Ground-state bootstrap of two coupled Kerr oscillators with two- and three-photon driving

Bosonic modes a and b have, with no cut-off on the number of quanta,
  H = a†²a² + 2a†a − 0.5(a†² + a²) + 2b†²b² − 2b†b − 0.5(b†³ + b³) − 0.25(a†b† + ab) + 2(a†b + b†a).
Bound its lowest eigenvalue E₀ on both sides.

Bounds, including derived ones, are rounded outwards (lower ones down, upper ones up). Widths and growth factors come from the printed numbers.

Means are taken in a ground state, averaged over complex conjugation, so they are real. The equations of motion are
  [a, H] = 2a†a² − a† + 2a − 0.25b† + 2b
  [b, H] = 4b†b² − 1.5b†² − 0.25a† + 2a − 2b
Stationarity, ⟨[O, H]⟩ = 0, gives
  O = a: 2⟨a†a²⟩ + ⟨a⟩ + 1.75⟨b⟩ = 0
  O = b: 4⟨b†b²⟩ − 1.5⟨b²⟩ + 1.75⟨a⟩ − 2⟨b⟩ = 0
  O = a²: 4⟨a†a³⟩ + 6⟨a²⟩ − 2⟨a†a⟩ + 4⟨ab⟩ − 0.5⟨b†a⟩ − 1 = 0
  O = a†b: −2⟨a†b†a²⟩ + 4⟨b†²ab⟩ − 1.5⟨ab²⟩ − 0.25⟨a²⟩ + 2⟨a†a⟩ + ⟨ab⟩ − 4⟨b†a⟩ + 0.25⟨b²⟩ − 2⟨b†b⟩ = 0
  O = ab: 2⟨a†a²b⟩ + 4⟨b†ab²⟩ − 1.5⟨b†²a⟩ + 2⟨a²⟩ − 0.25⟨a†a⟩ − ⟨b†a⟩ + 2⟨b²⟩ − 0.25⟨b†b⟩ − 0.25 = 0
No operator lowers the ground energy, so ⟨O†[H, O]⟩ ≥ 0:
  O = a: −2⟨a†²a²⟩ + ⟨a²⟩ − 2⟨a†a⟩ + 0.25⟨ab⟩ − 2⟨b†a⟩ ≥ 0
  O = a†: 2⟨a†²a²⟩ − ⟨a²⟩ + 6⟨a†a⟩ − 0.25⟨ab⟩ + 2⟨b†a⟩ + 2 ≥ 0
  O = b: −4⟨b†²b²⟩ + 1.5⟨b³⟩ + 0.25⟨ab⟩ − 2⟨b†a⟩ + 2⟨b†b⟩ ≥ 0
  O = b†: 4⟨b†²b²⟩ − 1.5⟨b³⟩ − 0.25⟨ab⟩ + 2⟨b†a⟩ + 6⟨b†b⟩ − 2 ≥ 0
  O = a†a: 2⟨a²⟩ + 0.25⟨ab⟩ − 2⟨b†a⟩ ≥ 0
  O = a†b: 2⟨a†²b†a²b⟩ − 4⟨a†b†²ab²⟩ + 1.5⟨a†ab³⟩ + 0.25⟨a†a²b⟩ − 2⟨a†b†a²⟩ − ⟨b†a²b⟩ + 8⟨a†b†ab⟩ − 0.25⟨b†ab²⟩ + 2⟨b†²ab⟩ − 4⟨b†²b²⟩ + 1.5⟨b³⟩ + 0.5⟨ab⟩ − 2⟨b†a⟩ + 4⟨b†b⟩ ≥ 0

For a short certificate, H equals −6.6 + v†Gv, where the positive pivots of G's Gaussian elimination show that it is a sum of squares:
  v = (b², b†b, a†a, b, a, b†, a†, 1), G = [0.66, 0, 0, 0.005, 0, −0.5, 0, −0.054; 0, 1.34, 0, 0.022, 0.026, −0.027, −0.026, −2.55; 0, 0, 1, −0.011, −0.027, 0.011, 0.027, −1.04; 0.005, 0.022, −0.011, 1.366, 2.01, 0.054, −0.335, −0.052; 0, 0.026, −0.027, 2.01, 2.98, 0.085, −0.5, −0.05; −0.5, −0.027, 0.011, 0.054, 0.085, 0.394, −0.01, 0.079; 0, −0.026, 0.027, −0.335, −0.5, −0.01, 0.1, 0.023; −0.054, −2.55, −1.04, −0.052, −0.05, 0.079, 0.023, 6.106], pivots ≈ 0.66, 1.3, 1.0, 1.4, 0.022, 0.012, 0.014, 0.17
So E₀ ≥ −6.6.

By themselves, squares O†O with O above degree 2 add nothing, since their leading terms can't cancel. They count in the rows that impose both ⟨O†O⟩ ≥ 0 and ⟨O†[H, O]⟩ ≥ 0. The table has the least and greatest ⟨H⟩ that the constraints allow, for all O up to a degree, from exactly checked semidefinite duals. The width between them is relative to 1.01, the best upper bound's gain over the best coherent state, whose energy is about −2.857.

constraints | free moments | lower | upper | width | seconds
squares only | 37 | −4.941 | none | — | 0.06
both, degree 2 | 55 | −4.941 | −0.974 | 3.9 | 0.2
both, degree 3 | 129 | −3.882 | −2.584 | 1.3 | 3
both, degree 4 | 241 | −3.86299121 | −3.701 | 0.16 | 28

A trial state with 30 oscillator states a mode gives E₀ ≤ −3.86299045. With constraints left out at degree 3, each bound's distance from the opposite end of the best interval, [−3.86299121, −3.86299045], grows by the factor in brackets:

restriction | lower | upper
O above degree 2 only annihilates | −4.315 (×24) | −1.074 (×2.2)
O above degree 2 has at most one creation operator | −4.237 (×20) | −1.154 (×2.1)
no O above degree 2 mixes modes | −4.143 (×15) | −1.634 (×1.7)
⟨O†[H, O]⟩ ≥ 0 only to degree 2, stationarity kept | −3.887 (×1.3) | −1.170 (×2.1)
⟨O†O⟩ only to degree 2 | −4.895 (×54) | −1.939 (×1.5)

With ⟨H⟩ at most the trial state's energy, the constraints bound other means, beside uncertified values.

mean of | certified at degree 3 | an optimum with squares only
a†a | [0.62, 0.74] | 0.66
b†b | [1.413, 1.494] | 1.74
a†²a² | [0.162, 0.229] | 0.22
a† + a | [−0.37, 0.49] | 0.030
a†² + a² | [0.35, 0.59] | 0.47
a†b + b†a | [−1.98, −1.77] | −2.08
a†b† + ab | [−0.44, 0.01] | −0.22
a†b†ab | [0.60, 0.77] | 0.86

The best coherent state, rounded to a = −0.8 and b = 1.1, gives E₀ ≤ −2.853. On the Fock states |0, 2⟩, |0, 5⟩, |1, 1⟩, |1, 4⟩, |2, 0⟩,
  H = [0, −√15, 2√2, 0, 0; −√15, 30, 0, 2√5, 0; 2√2, 0, 0, −√6, 2√2; 0, 2√5, −√6, 18, 0; 0, 0, 2√2, 0, 6],
and the vector (−0.89, −0.12, 1, 0.14, −0.29) gives E₀ ≤ −3.69. The ratio ⟨a†²a²⟩/⟨a†a⟩² is in [0.29, 0.60], so the number distribution is narrower than Poisson's. The covariance of a†a and b†b is negative, in [−0.51, −0.10].